Ground-state bootstrap of a Fermi–Pasta–Ulam–Tsingou chain with fixed ends

On the whole of ℝ³, with ħ = 1, H = ½(p_x² + p_y² + p_z²) + V and
  V = [x² + (y − x)² + (z − y)² + z²] + 0.1[x³ + (y − x)³ + (z − y)³ − z³] + 0.5[x⁴ + (y − x)⁴ + (z − y)⁴ + z⁴].
Bound the ground energy E₀ on both sides.

Bounds, including derived ones, are rounded outwards (lower ones down, upper ones up). Widths, growth factors and percentages come from the printed numbers, and keep two significant digits.

Expanded, V = x⁴ − 2x³y + 3x²y² − 2xy³ + y⁴ − 2y³z + 3y²z² − 2yz³ + z⁴ + 0.3x²y − 0.3xy² + 0.3y²z − 0.3yz² + 2x² − 2xy + 2y² − 2yz + 2z². The ground state is invariant under (x, y, z) → (−z, −y, −x). The partial derivatives of V are
  V_x = 4x³ − 6x²y + 6xy² − 2y³ + 0.6xy − 0.3y² + 4x − 2y
  V_y = −2x³ + 6x²y − 6xy² + 4y³ − 6y²z + 6yz² − 2z³ + 0.3x² − 0.6xy + 0.6yz − 0.3z² − 2x + 4y − 2z
  V_z = −2y³ + 6y²z − 6yz² + 4z³ + 0.3y² − 0.6yz − 2y + 4z
Stationarity, ⟨[H, O]⟩ = 0, gives
  O = xp_x: ⟨p_x²⟩ = 4⟨x⁴⟩ − 6⟨x³y⟩ + 6⟨x²y²⟩ − 2⟨xy³⟩ + 0.6⟨x²y⟩ − 0.3⟨xy²⟩ + 4⟨x²⟩ − 2⟨xy⟩
  O = yp_y: ⟨p_y²⟩ = −2⟨x³y⟩ + 6⟨x²y²⟩ − 6⟨xy³⟩ + 4⟨y⁴⟩ − 6⟨y³z⟩ + 6⟨y²z²⟩ − 2⟨yz³⟩ + 0.3⟨x²y⟩ − 0.6⟨xy²⟩ + 0.6⟨y²z⟩ − 0.3⟨yz²⟩ − 2⟨xy⟩ + 4⟨y²⟩ − 2⟨yz⟩
  O = p_x: 4⟨x³⟩ − 6⟨x²y⟩ + 6⟨xy²⟩ − 2⟨y³⟩ + 0.6⟨xy⟩ − 0.3⟨y²⟩ + 4⟨x⟩ − 2⟨y⟩ = 0
  O = xp_y − yp_x: −2⟨x⁴⟩ + 2⟨x³y⟩ − 2⟨xy³⟩ − 6⟨xy²z⟩ + 6⟨xyz²⟩ − 2⟨xz³⟩ + 2⟨y⁴⟩ + 0.3⟨x³⟩ − 0.6⟨x²y⟩ − 0.6⟨xy²⟩ + 0.6⟨xyz⟩ − 0.3⟨xz²⟩ + 0.3⟨y³⟩ − 2⟨x²⟩ − 2⟨xz⟩ + 2⟨y²⟩ = 0
  O = yp_z − zp_y: 2⟨x³z⟩ − 6⟨x²yz⟩ + 6⟨xy²z⟩ − 2⟨y⁴⟩ + 2⟨y³z⟩ − 2⟨yz³⟩ + 2⟨z⁴⟩ − 0.3⟨x²z⟩ + 0.6⟨xyz⟩ + 0.3⟨y³⟩ − 0.6⟨y²z⟩ − 0.6⟨yz²⟩ + 0.3⟨z³⟩ + 2⟨xz⟩ − 2⟨y²⟩ + 2⟨z²⟩ = 0
So E₀ = ⟨ε⟩, with ε = 3x⁴ − 6x³y + 9x²y² − 6xy³ + 3y⁴ − 6y³z + 9y²z² − 6yz³ + 3z⁴ + 0.75x²y − 0.75xy² + 0.75y²z − 0.75yz² + 4x² − 4xy + 4y² − 4yz + 4z².

Every state has ⟨O†O⟩ ≥ 0, and the ground state also has ⟨O†[H, O]⟩ ≥ 0, as O cannot lower its energy. For O = ∂_x + W, with a polynomial W, these are ⟨P⟩ ≥ 0 and ⟨N⟩ ≥ 0, where
  P = xV_x + W² − W_x, N = ½V_xx − 2WV_x + 0.5|∇W|², and likewise in the other variables.

From below:
  O = ∂_x + 2.2x − 0.7y − 0.1z + 0.1xy: P₁ = 4x⁴ − 6x³y + 6.01x²y² − 2xy³ + 1.04x²y − 0.44xy² − 0.02xyz + 8.84x² − 5.08xy − 0.44xz + 0.49y² + 0.14yz + 0.01z² − 0.1y − 2.2
  O = ∂_y − 0.7x + 2.2y − 0.7z + 0.1x² − 0.1xy + 0.1yz − 0.1z²: P₂ = 0.01x⁴ − 2.02x³y + 6.01x²y² + 0.02x²yz − 0.02x²z² − 6xy³ − 0.02xy²z + 0.02xyz² + 4y⁴ − 6y³z + 6.01y²z² − 2.02yz³ + 0.01z⁴ − 0.14x³ + 0.88x²y − 0.14x²z − 1.04xy² + 0.14xz² + 1.04y²z − 0.88yz² + 0.14z³ + 0.49x² − 5.08xy + 0.98xz + 8.84y² − 5.08yz + 0.49z² + 0.1x − 0.1z − 2.2
  O = ∂_z − 0.1x − 0.7y + 2.2z − 0.1yz: P₃ = −2y³z + 6.01y²z² − 6yz³ + 4z⁴ + 0.02xyz + 0.44y²z − 1.04yz² + 0.01x² + 0.14xy − 0.44xz + 0.49y² − 5.08yz + 8.84z² + 0.1y − 2.2
  ε − 0.5P₁ − 0.5P₂ − 0.5P₃ = 0.995x⁴ − 1.99x³y + 2.99x²y² − 0.01x²yz + 0.01x²z² − 2xy³ + 0.01xy²z − 0.01xyz² + y⁴ − 2y³z + 2.99y²z² − 1.99yz³ + 0.995z⁴ + 0.07x³ − 0.21x²y + 0.07x²z − 0.01xy² − 0.07xz² + 0.01y²z + 0.21yz² − 0.07z³ − 0.67x² + 1.01xy − 0.05xz − 0.91y² + 1.01yz − 0.67z² − 0.05x + 0.05z + 3.3
This is 3 plus a sum of squares, whose exact Gram matrix has size 9.
Hence E₀ ≥ 3.

From above:
  O = ∂_x + 3x − 0.1y − 0.1z: N₄ = −24x⁴ + 36.8x³y + 0.8x³z − 37.2x²y² − 1.2x²yz + 13.2xy³ + 1.2xy²z − 0.4y⁴ − 0.4y³z − 3.6x²y + 1.92xy² + 0.12xyz − 0.06y³ − 0.06y²z − 18x² + 6.8xy + 0.8xz + 2.6y² − 0.4yz + 0.3y + 6.51
  O = ∂_y − 0.1x + 3y − 0.1z: N₅ = −0.4x⁴ + 13.2x³y − 0.4x³z − 37.2x²y² + 1.2x²yz + 36.8xy³ − 2.4xy²z + 1.2xyz² − 0.4xz³ − 24y⁴ + 36.8y³z − 37.2y²z² + 13.2yz³ − 0.4z⁴ + 0.06x³ − 1.92x²y + 0.06x²z + 3.6xy² − 0.06xz² − 3.6y²z + 1.92yz² − 0.06z³ + 2.6x² + 6.8xy − 0.8xz − 18y² + 6.8yz + 2.6z² − 0.3x + 0.3z + 6.51
  O = ∂_z − 0.1x − 0.1y + 3z: N₆ = −0.4xy³ + 1.2xy²z − 1.2xyz² + 0.8xz³ − 0.4y⁴ + 13.2y³z − 37.2y²z² + 36.8yz³ − 24z⁴ + 0.06xy² − 0.12xyz + 0.06y³ − 1.92y²z + 3.6yz² − 0.4xy + 0.8xz + 2.6y² + 6.8yz − 18z² − 0.3y + 6.51
  −ε − 0.19N₄ − 0.19N₅ − 0.19N₆ = 1.636x⁴ − 3.5x³y − 0.076x³z + 5.136x²y² − 3.424xy³ − 0.076xz³ + 1.712y⁴ − 3.424y³z + 5.136y²z² − 3.5yz³ + 1.636z⁴ − 0.0114x³ + 0.2988x²y − 0.0114x²z − 0.3102xy² + 0.0114xz² + 0.3102y²z − 0.2988yz² + 0.0114z³ − 1.074x² + 1.492xy − 0.152xz − 1.568y² + 1.492yz − 1.074z² + 0.057x − 0.057z − 3.7107
This is −4.34 plus a sum of squares, whose exact Gram matrix has size 9.
Hence E₀ ≤ 4.34.

Give weight 1 to x, y and z and weight 2 to each momentum. Both conditions, for all O up to a total weight, and stationarity, for products of two such O, form a semidefinite program in the moments. Its least and greatest ⟨H⟩ bound E₀, and its duals are checked exactly. The width between the bounds is relative to the zero-point energy, E₀ − min V ≈ 3.40.

constraints | free moments | lower | upper | width | seconds
⟨V⟩ with position moments only | 18 | −0.0001 | none | — | 0.02
weight 2, without ⟨O†[H, O]⟩ ≥ 0 | 16 | 3.07 | none | — | 0.04
weight 2 (13 operators) | 24 | 3.07 | 3.90 | 0.24 | 0.06
weight 3 (32 operators) | 68 | 3.39571 | 3.413 | 0.0051 | 0.4
weight 4 (71 operators) | 135 | 3.3966267 | 3.396710 | 2.5×10⁻⁵ | 4
weight 5 (140 operators) | 274 | 3.39662961 | 3.39662967 | 1.8×10⁻⁸ | 57

Trial states give E₀ ≤ 3.641 (Hartree product) and E₀ ≤ 3.39662963 (24 oscillator states a variable). The bootstrap's upper bound passes the first at weight 3.

With constraints left out at weight 3, each bound's distance from the opposite end of the best interval, [3.39662961, 3.39662963], grows by the factor in brackets:

restriction | lower | upper
momenta appear in no product | 3.3923 (×4.7) | 3.77 (×23)
no O above weight 2 mixes three variables | 3.3956 (×1.1) | 3.413 (×1.0)
⟨O†O⟩ only without momenta | 1.95 (×1600) | 3.78 (×23)
⟨O†[H, O]⟩ ≥ 0 only to weight 2, stationarity kept | 3.07 (×360) | 3.90 (×31)
⟨O†O⟩ only to weight 2 | 3.07 (×360) | 3.90 (×31)

The same constraints bound other means. The further columns are uncertified.

mean of | certified at weight 3 | a loose optimum at weight 2, without ⟨O†[H, O]⟩ ≥ 0 | Hartree product state
x | [0.0021, 0.0050] | 0.0042 | 0.0073
x² | [0.2196, 0.2221] | 0.26 | 0.19
y² | [0.2417, 0.2456] | 0.28 | 0.17
xy | [0.0755, 0.0776] | 0.088 | 0 within 10⁻⁴
xz | [0.0317, 0.0340] | 0.038 | 0 within 10⁻⁴
x⁴ | [0.1409, 0.1459] | 0.067 | 0.10
p_x² | [1.2733, 1.2818] | 1.10 | 1.34

O = 0.76x + y + 0.76z − 0.01x² + 0.01z² − 0.03x³ − 0.03z³ has zero mean, ⟨O[H, O]⟩ ≤ 1.0488 and ⟨O²⟩ ≥ 0.7436, so E₁ − E₀ ≤ 1.411 (diagonalization gives 1.397). The variance of x is at least 0.219, so the dipole sum rule makes its polarizability at least 4 × 0.219² ≥ 0.191. A Gaussian with variances 0.19, 0.17 and 0.19, centred at (0.01, 0, −0.01), gives E₀ ≤ 3.648, above the best upper bound by 7.4% of the zero-point energy.